Magnetization steps of spins 1 on a polyhedron of 10 triangles and 9 quadrilaterals

All 16 sites have spin s = 1. H = Σ J Sᵢ·Sⱼ over 33 bonds:
J = 1 on the path 1–2–…–16, 1–4, 1–8, 2–7, 3–6, 4–9, 5–10, 5–12, 5–13, 6–16, 8–16, 9–11, 9–15, 10–12, 11–14, 11–15, 12–14, 13–16, 14–16
Bound the lowest energy E(S) of each total spin. With M the total Sᶻ, which M are provably the ground state's in H − hM?

Bounds on E(S) are rounded outwards (lower ones down, upper ones up), and the largest ε is rounded up. Gaps, steps and percentages come from the printed numbers.

The polarized state has E(16) = 33×1 = 33. A magnon Σ uᵢS⁻ᵢ lowers this by ε if εuᵢ = Σⱼ J sⱼ(uᵢ − uⱼ). Here Σⱼ J sⱼ is 3 on {1,2,3,7}, 4 on {4,6,8,10,13,15} and 5 on {5,9,11,12,14,16}, which leads to ε(ε⁵ − 22ε⁴ + 180ε³ − 668ε² + 1068ε − 512)(ε⁵ − 22ε⁴ + 186ε³ − 752ε² + 1449ε − 1064)² = 0. The largest ε is just under 7.6293. With each spin split into 2s spins 1/2, magnons are bosons whose hard cores and SᶻSᶻ repulsion (J > 0) only raise the energy, so E(16 − k) ≥ 33 − 7.6293k, and ε is the saturation field.

For S = 14, split H − 8M into solvable pieces, whose minima add up to a lower bound. S(A) sums the spins on the sites A, and a ⊗ b → c gives the sizes of two spins and of their sum. M′ is a piece's own M:
  S₁·S₂ − 2M′ is least at 1 ⊗ 1 → 1: −1 − 2×1 = −3; likewise S₂·S₃ and S₂·S₇
  0.5 S₄·S₅ − M′ is least at 1 ⊗ 1 → 1: 0.5×(−1) − 1×1 = −1.5; likewise S₄·S₉, S₅·S₆, S₆·S₁₆, S₈·S₉ and S₈·S₁₆
  S₄·S(1,3) − 3M′ is least at 1 ⊗ 2 → 2: −1 − 3×2 = −7; likewise S₆·S(3,7) and S₈·S(1,7)
  0.5 S₅·S(4,13) − 1.5M′ is least at 1 ⊗ 2 → 2: 0.5×(−1) − 1.5×2 = −3.5; likewise S₅·S(6,10), S₉·S(4,15), S₉·S(8,10), S₁₆·S(6,15) and S₁₆·S(8,13)
  0.25 S(5,10,12)² − 1.5M′ is least at spin 2: 0.25×6 − 1.5×2 = −1.5; likewise S(5,12,13)², S(9,10,11)², S(9,11,15)², S(13,14,16)² and S(14,15,16)²
  0.25 S(10,11,12)² − 1.5M′ is least at spin 2: 0.25×6 − 1.5×2 = −1.5; likewise S(11,14,15)² and S(12,13,14)²
  0.25 S(11,12,14)² − 1.5M′ is least at spin 2: 0.25×6 − 1.5×2 = −1.5
Bonds in several pieces get their full J: 2×0.5 = 1 on 4–5, 5–10, 5–12, 10–11, 11–12 (and bonds equivalent by symmetry). The pieces' fields total 2×3 + 2 = 8 on 1, 3, 7; 3×2 = 6 on 2; 3 + 2×1.5 + 2×1 = 8 on 4, 6, 8; 4×1.5 + 2×1 = 8 on 5, 9, 16; 5×1.5 = 7.5 on 10…15. The field missing on single spins costs at most 2×1 + 6×0.5×1 = 5. Subtract the squares' s(s+1) terms, 15. The sum is −3×3 − 6×1.5 − 3×7 − 6×3.5 − 6×1.5 − 3×1.5 − 1.5 − 5 − 15 = −95, so at M = S, E(S) ≥ −95 + 8S.

A moment bound minimizes ⟨H⟩ requiring only ⟨O†O⟩ ≥ 0 for spin polynomials O of a given degree, and that S² acts as S(S+1) in the moments used. From degree 2 it also uses two facts about a sector's lowest state: ⟨[H, Sᵢ·Sⱼ×Sₖ]⟩ = 0, and ⟨[O, [H, O]]⟩ ≥ 0 for O = Σ c Sᵢ·Sⱼ. At S = 14 the sizes are 30 (<0.1 s) and 1370 (5 s) moments. Certified bounds on E(S), with the pieces retuned for each S:
S | multiplets | magnons ≥ | pieces ≥ | degree 1 ≥ | degree 2 ≥ | trial ≤
15 | 15 | 25.370 | 25.037 | 4.257 | 25.140 | 25.371
14 | 120 | 17.741 | 17.075 | −2.301 | 17.909 | 18.276
13 | 664 | 10.112 | 9.250 | −8.400 | 11.255 | 11.768
12 | 2820 | 2.482 | 1.833 | −14.045 | 5.134 | 5.826
11 | 9708 | −5.147 | −4.450 | −19.240 | −0.480 | 0.323
10 | 28,000 | −12.776 | −10.485 | −23.986 | −5.603 | −4.780
9 | 69,120 | −20.406 | −16.000 | −28.286 | −10.248 | −9.352
8 | 148,122 | −28.035 | −20.850 | −32.144 | −14.419 | −13.515
7 | 278,070 | −35.664 | −25.167 | −35.561 | −18.118 | −17.286
6 | 459,576 | −43.293 | −29.063 | −38.540 | −21.346 | −20.535
5 | 669,240 | −50.923 | −32.175 | −41.084 | −24.101 | −23.282
4 | 854,880 | −58.552 | −34.534 | −43.196 | −26.380 | −25.549
3 | 945,504 | −66.181 | −36.500 | −44.880 | −28.184 | −27.380
2 | 877,320 | −73.811 | −37.834 | −46.139 | −29.515 | −28.779
1 | 625,992 | −81.440 | −38.000 | −46.977 | −30.382 | −29.718
0 | 227,475 | −89.069 | −38.000 | −47.367 | −30.792 | −30.187

Relative to the spectrum's width, about 33 + 30.187 = 63.187, the worst gaps to the trial energies are 93% for magnons (at S = 0), 14% for pieces (at S = 3), 33% for degree 1 (at S = 15) and 1.4% for degree 2 (at S = 8).

M = S is lowest wherever its trial energy − hS is below the lower bound − hS′ of every other spin S′. That proves these steps below saturation:
  M = 14 between h = 18.276 − 11.255 = 7.021 and 25.37 − 18.276 = 7.094
  M = 15 between h = 25.371 − 17.909 = 7.462 and 33 − 25.371 = 7.629
The widest of these, at 15/16 of the full M, spans 2.2% of the saturation field. The table leaves M = 0, 1, 2, 3, 4, 5, 6, 7, 8, 9, 10, 11, 12 and 13 undecided.